Weighted clusters for the transverse-field Ising antiferromagnet on the square-kagome lattice with centred triangles, J = (1, 1, 1, 1), h = 1.2

Spins 1/2 with Pauli matrices X, Y, Z sit on the infinite square-kagome lattice with centred triangles. Its 2D cell has ten sites (A1, A2, B1 to B4, C1 to C4), and B3(0,−1) is B3 shifted by (0,−1) cells. Each cell's 24 bonds form four symmetry classes:
class 1, J₁ = 1: A1–B1, A1–B2, A1–B3(0,−1), A1–B4(0,−1), A2–B1(1,0), A2–B2, A2–B3, A2–B4(1,0) (making a connected net)
class 2, J₂ = 1: B1–B2, B1–B4, B2–B3, B3–B4 (making squares)
class 3, J₃ = 1: A1–C1, A1–C2(0,−1), A2–C3(1,0), A2–C4 (spokes, making three-site paths)
class 4, J₄ = 1: B1–C1, B1–C3, B2–C1, B2–C4, B3–C2, B3–C4, B4–C2, B4–C3 (spokes, making octagons)
H = Σ J ZᵢZⱼ − h Σ Xᵢ counts each bond once, with h = 1.2. Bound the ground-state energy per site, e.

Bounds are rounded outwards (lower ones down, upper ones up). Unless stated otherwise, gaps and percentages come from the printed numbers.

Let z₁, z₂, z₃, z₄ be the means of ⟨ZZ⟩ over each class and x(A), x(B), x(C) those of ⟨X⟩ over each letter's sites. Then e = 0.8 z₁ + 0.4 z₂ + 0.4 z₃ + 0.8 z₄ − 0.24 x(A) − 0.48 x(B) − 0.48 x(C). A site's X term anticommutes with its half of its bonds, of norm 3 at an A site, 3 at a B site and 1.5 at a C site. Their squares add, so e ≥ −(1/5)√(1.2² + 3²) − (2/5)√(1.2² + 3²) − (2/5)√(1.2² + 1.5²) ≥ −2.7071.

Any state bounds e from above. These repeat a unit along the given cell vectors, perhaps with commuting or disjoint gates on top, so that interval arithmetic can evaluate them on the infinite lattice.
optimized unit | repeated by | e ≤
ten unentangled spins | (1,0) (0,1) | −1.2773
ten spins with 24 commuting gates exp(−iθSᶻSᶻ), one a bond, in local axes | (1,0) (0,1) | −1.4539
one 10-site cluster | (1,0) (0,1) | −1.4240
one 11-site and one 9-site cluster joined by four 4-site gates | (1,1) (1,−1) | −1.4738

For Anderson's cluster bound, spread one cell's total couplings, 8 for z₁, 4 for z₂, 4 for z₃, 8 for z₄, −2.4 for x(A), −4.8 for x(B) and −4.8 for x(C), over the matching terms in a cluster, to make an operator W. Averaged over its symmetry copies, ⟨W⟩ = 10e in the ground state, so e ≥ λ/10 for its lowest eigenvalue λ. The weights can be tuned, and other terms added with weights that cancel over equivalent places, since neither changes that average. These are five of 38 clusters tried with tuned weights, each the best trade-off of bound and simplicity in its size range, except IV, picked as a weaker contrast:
I, a triangle with three of its seven neighbours: A1, B1, C1, B2, B4, A2(−1,0)
II, B1 with its six neighbours and one further site: B1, B2, B4, B3, C1, C3, A1, A2(−1,0)
III, B1 with its six neighbours and four further sites: B1, C1, C3, B2, B4, A1, A2(−1,0), B2(−1,0), B4(0,−1), B3(−1,0), B3(0,−1)
IV, A1 with its six neighbours and four further sites: A1, C1, C2(0,−1), B1, B2, B3(0,−1), B4(0,−1), B3, B4, B1(0,−1), B2(0,−1)
V, B1 with its six neighbours and six further sites: B1, C1, C3, B2, B4, A1, A2(−1,0), C2(0,−1), C4(−1,0), B2(−1,0), B4(0,−1), B3(−1,0), B3(0,−1)

The table has certified lower bounds on e, with the number of free weights in brackets. The gap is from a row's best bound to the best trial state's energy, relative to that energy's magnitude, 1.4738.
cluster | sites | bonds by class | equal weights | tuned weights | added pair terms | added three-site terms | gap | seconds
I | 6 | 4+2+1+2 | −1.5805 | −1.5275 (8) | −1.5078 (21) | −1.5066 (64) | 2.2% | 0.2
II | 8 | 4+4+2+4 | −1.6233 | −1.5069 (5) | −1.5006 (20) | −1.5005 (82) | 1.8% | 0.8
III | 11 | 8+4+2+4 | −1.5678 | −1.4985 (8) | −1.4892 (27) | not run | 1.0% | 3
IV | 11 | 4+8+2+4 | −1.7149 | −1.5156 (3) | −1.4967 (7) | −1.4954 (16) | 1.5% | 2
V | 13 | 8+4+4+8 | −1.5154 | −1.4879 (12) | −1.4824 (43) | not run | 0.58% | 33
On V, tuned weights close 66% of the gap from −1.5154 and added pair terms 13%.

Number the sites of III from 1 to 11. Each row's terms share its weight evenly.
for | terms | equal weight | mean in a ground state of that W | tuned weight
z₁ | 1–6, 1–7 | 2 | −0.077 | 4.39
z₁ | 4–6, 5–7 | 2 | −0.079 | 2.65
z₁ | 6–9, 7–8 | 2 | −0.228 | 0.48
z₁ | 6–11, 7–10 | 2 | −0.228 | 0.48
z₂ | 1–4, 1–5 | 2 | −0.072 | 3.88
z₂ | 8–10, 9–11 | 2 | −0.337 | 0.12
z₃ | 2–6, 3–7 | 4 | −0.275 | 4
z₄ | 1–2, 1–3 | 4 | −0.318 | 4.82
z₄ | 2–4, 3–5 | 4 | −0.309 | 3.18
x(A) | 6, 7 | −2.4 | 0.840 | −2.4
x(B) | 1 | −24/35 | 0.814 | −4.38
x(B) | 4, 5 | −48/35 | 0.904 | −0.42
x(B) | 8, 9 | −48/35 | 0.874 | 0
x(B) | 10, 11 | −48/35 | 0.874 | 0
x(C) | 2, 3 | −4.8 | 0.795 | −4.8
Equal weights let z₁ be −0.228 on 6–9 but −0.077 on the equivalent 1–6. Tuning gives these two terms the weights 0.24 and 2.2, and both means become −0.172 in a mixture of the tuned W's lowest states. With these rounded weights, interval Cholesky factorization proves W ≥ −14.9870, so e ≥ −1.4987. The table's −1.4985 comes from a separate certificate, with the weights tuned to seven decimals.

That optimum still tells apart operators that the lattice makes equivalent. Added terms equalize the sets (a), (b) and (c) in turn, each the best of up to four tried, using five of the 19 further free weights.
set | added terms | mean just before its turn | weight
(a) | Y₁Y₆, Y₁Y₇ | 0.223 | −0.18
(a) | Y₄Y₆, Y₅Y₇ | 0.269 | 0.9
(a) | Y₆Y₉, Y₇Y₈ | 0.155 | −0.36
(a) | Y₆Y₁₁, Y₇Y₁₀ | 0.155 | −0.36
(b) | Y₁Y₈, Y₁Y₉ | −0.011 | 0.14
(b) | Y₄Y₁₁, Y₅Y₁₀ | −0.193 | −0.14
(c) | Y₁Y₁₀, Y₁Y₁₁ | −0.016 | 0.14
(c) | Y₄Y₉, Y₅Y₈ | −0.156 | −0.14
The 15 earlier weights are now 4.37, 3.55, 0.04, 0.04, 4.02, −0.02, 4, 4.61, 3.39, −2.4, −3.98, −0.76, −0.03, −0.03, −4.8. With this rounding, W ≥ −14.9248, so e ≥ −1.4925, a gain of 0.0062. With unrounded weights, the three steps bring 52.5%, 31.9% and 15.6% of the gain. The table's −1.4892 comes from a separate certificate, with all 27 free weights tuned to seven decimals.

The best lower bound is the table's entry for V with added pair terms, whose certificate isn't printed. So −1.4824 ≤ e ≤ −1.4738, which is 0.1965 to 0.2051 below the unentangled state's −1.2773. Diagonalizing 10 sites with periods (1,0) (0,1) gives an uncertified −1.4726, which the upper bound rules out for the infinite lattice.
uncertified mean | optimum of cluster V | best trial state | difference × coefficient in e
z₁ | −0.1752 | −0.1568 | 0.0147
z₂ | −0.2494 | −0.2192 | 0.0121
z₃ | −0.1955 | −0.2019 | −0.0026
z₄ | −0.1587 | −0.1724 | −0.0110
x(A) | 0.8358 | 0.8503 | −0.0035
x(B) | 0.8254 | 0.8359 | −0.0050
x(C) | 0.9176 | 0.9098 | 0.0037
The last column adds up to 0.0084, which differs from cluster V's gap of 0.0086 owing to rounding.

Retuning cluster III, without added terms, at other values of h gives these bounds, beside some of its uncertified means:
h | e ≥ | x(A) | x(B) | x(C)
0.45 | −0.9313 | 0.58 | 0.49 | 0.63
0.7 | −1.0953 | 0.73 | 0.67 | 0.79
0.95 | −1.2891 | 0.81 | 0.77 | 0.86
1.45 | −1.7172 | 0.88 | 0.86 | 0.92
1.7 | −1.9421 | 0.90 | 0.89 | 0.93
2.2 | −2.4040 | 0.93 | 0.92 | 0.95
Used as a trial state at another h, the original ground state has energy e + (−0.2 x(A) − 0.4 x(B) − 0.4 x(C))(h − 1.2), which can't be below that row's bound. Since e ≤ −1.4738, h = 2.2 gives 0.2 x(A) + 0.4 x(B) + 0.4 x(C) ≤ (−2.4040 + 1.4738)/(−1) ≤ 0.931 and h = 0.7 gives 0.2 x(A) + 0.4 x(B) + 0.4 x(C) ≥ (−1.0953 + 1.4738)/0.5 ≥ 0.757.